Delsarte–Yudin bounds for 7 pure states on ℂP³ with the double-Gaussian potential exp(−2.5r²) − 0.25 exp(−0.625r²)

N = 7 pure states of a system with 4 levels act as classical particles. Unit vectors x and y have the distance r = √(1 − |⟨x,y⟩|²). The energy E sums exp(−2.5r²) − 0.25 exp(−0.625r²) over all 21 pairs, and E₀ is its minimum. Particles may coincide.

Bounds are rounded outwards (lower ones down, upper ones up). Gaps and the slack on the trial come from the printed bounds.

Write exp(−2.5r²) − 0.25 exp(−0.625r²) as f(t), with t = |⟨x,y⟩|². The zonal polynomials of ℂP³ are P₁ = (4t − 1)/3, P₂ = (15t² − 10t + 1)/6, P₃ = (56t³ − 63t² + 18t − 1)/10, P₄ = (210t⁴ − 336t³ + 168t² − 28t + 1)/15, P₅ = (792t⁵ − 1650t⁴ + 1200t³ − 360t² + 40t − 1)/21, … By the addition theorem, each structure factor S_k = 1 + (2/7) Σ_pairs P_k(t) is a sum of squares. For h = Σ c_k P_k,
E = 24.5 c₀ − 3.5 h(1) + Σ_pairs (f − h) + 3.5 Σ_(k≥1) c_k S_k,
so E₀ ≥ 24.5 c₀ − 3.5 h(1) if h ≤ f and c₁, c₂, … ≥ 0. Numerically f = 0.0175 + 0.316 P₁ + 0.272 P₂ + 0.110 P₃ + 0.0286 P₄ + 0.00544 P₅ + 0.000811 P₆ + (9.90×10⁻⁵) P₇ + (1.02×10⁻⁵) P₈ + … No coefficient with 1 ≤ k ≤ 20 is below −10⁻⁵.

Linear programs find h, and interval arithmetic proves h ≤ f. The dual optimum (uncertified) gives a particle w partners at each contact point t, and its first negative S_k shows the least degree worth trying next.
degree | t (w) with w ≥ 0.01 | f(t) | lower bound | next S_k ≤ −0.002 (k ≤ 14) | seconds
1 | 0.125 (6) | −0.032 | −0.6823322 | – | 0.05

The best of 300 descents has, numerically, the same distances around every particle. Its pairs lie at t = 1/8 (×21), where f = −0.03249. Its S_k start 0, 0.98, 1.2, 0.81, 1.1, 0.99, 0.96, 1.0. Its verified energy gives −0.6823322 ≤ E₀ ≤ −0.6823321. Random positions average 0.368, so the correlation energy (the amount that the upper bound saves) is 1.050. Relative to the correlation energy, the gap is under 0.0001% at degree 1.

A short certificate is exactly
h = −0.00873 + 0.1426 P₁,
with h ≤ f proved on 11 subintervals. It has h(1) = 0.13387 against f(1) = 0.75, so E₀ ≥ −0.6824300. Its slack on the trial is 9.79×10⁻⁵. From unrounded values, the S_k supply under 0.1% of that. The table shares out the rest, assigning the trial's pairs to the nearest local minimum of f − h.
t | P₁ | f | h | pairs | share of slack
0.125 | −0.167 | −0.03249 | −0.03250 | 21 | over 99.9%

The same h gives E₀ ≥ −0.004365N² − 0.066935N for every N.
N | lower | upper
5 | −0.4438 | −0.4317
6 | −0.5588 | −0.5483
7 | −0.6824300 | −0.6823321
8 | −0.81484 | −0.81182
9 | −0.9560 | −0.9364